Five electrons on a sphere

Five electrons move on a continuous sphere of radius R = 1 bohr. In units of R and ħ²/mR², and with angular momenta l, H = Σ½lᵢ² + ΣV over ten pairs, with V = 1/r along the chord r. E is the lowest level of symmetry ⁴S°.

Bounds are rounded outwards (lower ones down, upper ones up); a tiny safety margin can shift even round values. Gaps come from the printed numbers.

Shells l = 0, 1, 2, 3, … have energies 0, 1, 3, 6, … This symmetry first occurs in the configuration s²p³, and has 1, 1, 1, 2, 3, 4, 1, … multiplets at kinetic energies 3, 6, 7, 9, 10, 11, 12, … So r ≤ 2 gives E ≥ 3 + 10 × 0.5 = 8.

In Legendre polynomials 1/r = ΣPₖ and r = 4/3 − (4/5)P₁ − (4/21)P₂ − … By exchange symmetry and angular momentum J, that state and the first of some other symmetries have these numbers of pairs.
pair | J | ⟨1/r⟩ = ⟨P₀⟩ + ⟨P₁⟩ + … | ⟨r⟩ | ⁴S° | ²P° | ²D° | ²Sᵉ
s², symmetric | 0 | 1 | 4/3 | 1 | 1 | 1 | 0
sp, antisymmetric | 1 | 1 − 1/3 = 2/3 | 8/5 | 9/2 | 9/2 | 9/2 | 3
sp, symmetric | 1 | 1 + 1/3 = 4/3 | 16/15 | 3/2 | 3/2 | 3/2 | 1
p², antisymmetric | 1 | 1 + 0 − 1/5 = 4/5 | 48/35 | 3 | 3/2 | 3/2 | 3
p², symmetric | 0 | 1 + 0 + 2/5 = 7/5 | 44/35 | 0 | 2/3 | 0 | 4/3
p², symmetric | 2 | 1 + 0 + 1/25 = 26/25 | 232/175 | 0 | 5/6 | 3/2 | 5/3
For ⁴S°, first order is 3 + 1 × (1.0000 + 3.0000 + 2.0000 + 2.4000), so E ≤ 11.401. Bazley's V ≥ Π(ΠV⁻¹Π)⁻¹Π, with Π projecting on this configuration, puts 1/⟨r⟩ for ⟨1/r⟩, giving 3 + 1 × (0.7500 + 2.8125 + 1.4063 + 2.1875) ≈ 10.156, but the untouched levels start at 6, so only that much is proved.

Projecting V + c on all products under a kinetic cut leaves the others above cut − 10c. For example 1/(V + 0.9) ≈ 0.583 − 0.195P₁ − 0.100P₂ − 0.0604P₃ − … Against Rayleigh–Ritz there, relative to the Coulomb shift 8.08:
cut | multiplets | c | lower | upper | gap | time
7 | 2 | 0 | 7.000 | 11.220 | 52% | 50 ms
10 | 5 | 0 | 10.000 | 11.164 | 14% | 0.14 s
13 | 13 | 0.1 | 10.829 | 11.104 | 3.4% | 0.35 s
16 | 28 | 0.4 | 10.885 | 11.091 | 2.5% | 0.73 s
21 | 69 | 0.9 | 10.931 | 11.076 | 1.8% | 3.4 s
At the last cut c = 0 would give 10.900. Altogether 10.931 ≤ E ≤ 11.076. In the trial state's main configurations, the projected (and trial) state has weight 0.957 (0.941) in s²p³, 0.031 (0.040) in sp³d, 0.003 (0.006) in sp²df, 0.003 (0.005) in p³d² and 0.005 (0.005) in s²pd², and its pairs average P₁ ≈ −0.136 (−0.140), P₂ ≈ −0.073 (−0.076) and P₃ ≈ 0.0003 (−0.003).

The same method encloses those other symmetries' lowest levels.
symmetry | first in | first order | lowest level | against E
²P° | s²p³ | 3 + 1 × (1.0000 + 3.0000 + 2.0000 + 1.2000 + 0.9333 + 0.8667) ≈ 12.000 | [11.21, 11.53] | 0.134 to 0.599 above
²D° | s²p³ | 3 + 1 × (1.0000 + 3.0000 + 2.0000 + 1.2000 + 1.5600) ≈ 11.760 | [11.09, 11.36] | 0.014 to 0.429 above
²Sᵉ | sp⁴ | 4 + 1 × (2.0000 + 1.3333 + 2.4000 + 1.8667 + 1.7333) ≈ 13.333 | [12.40, 12.79] | 1.324 to 1.859 above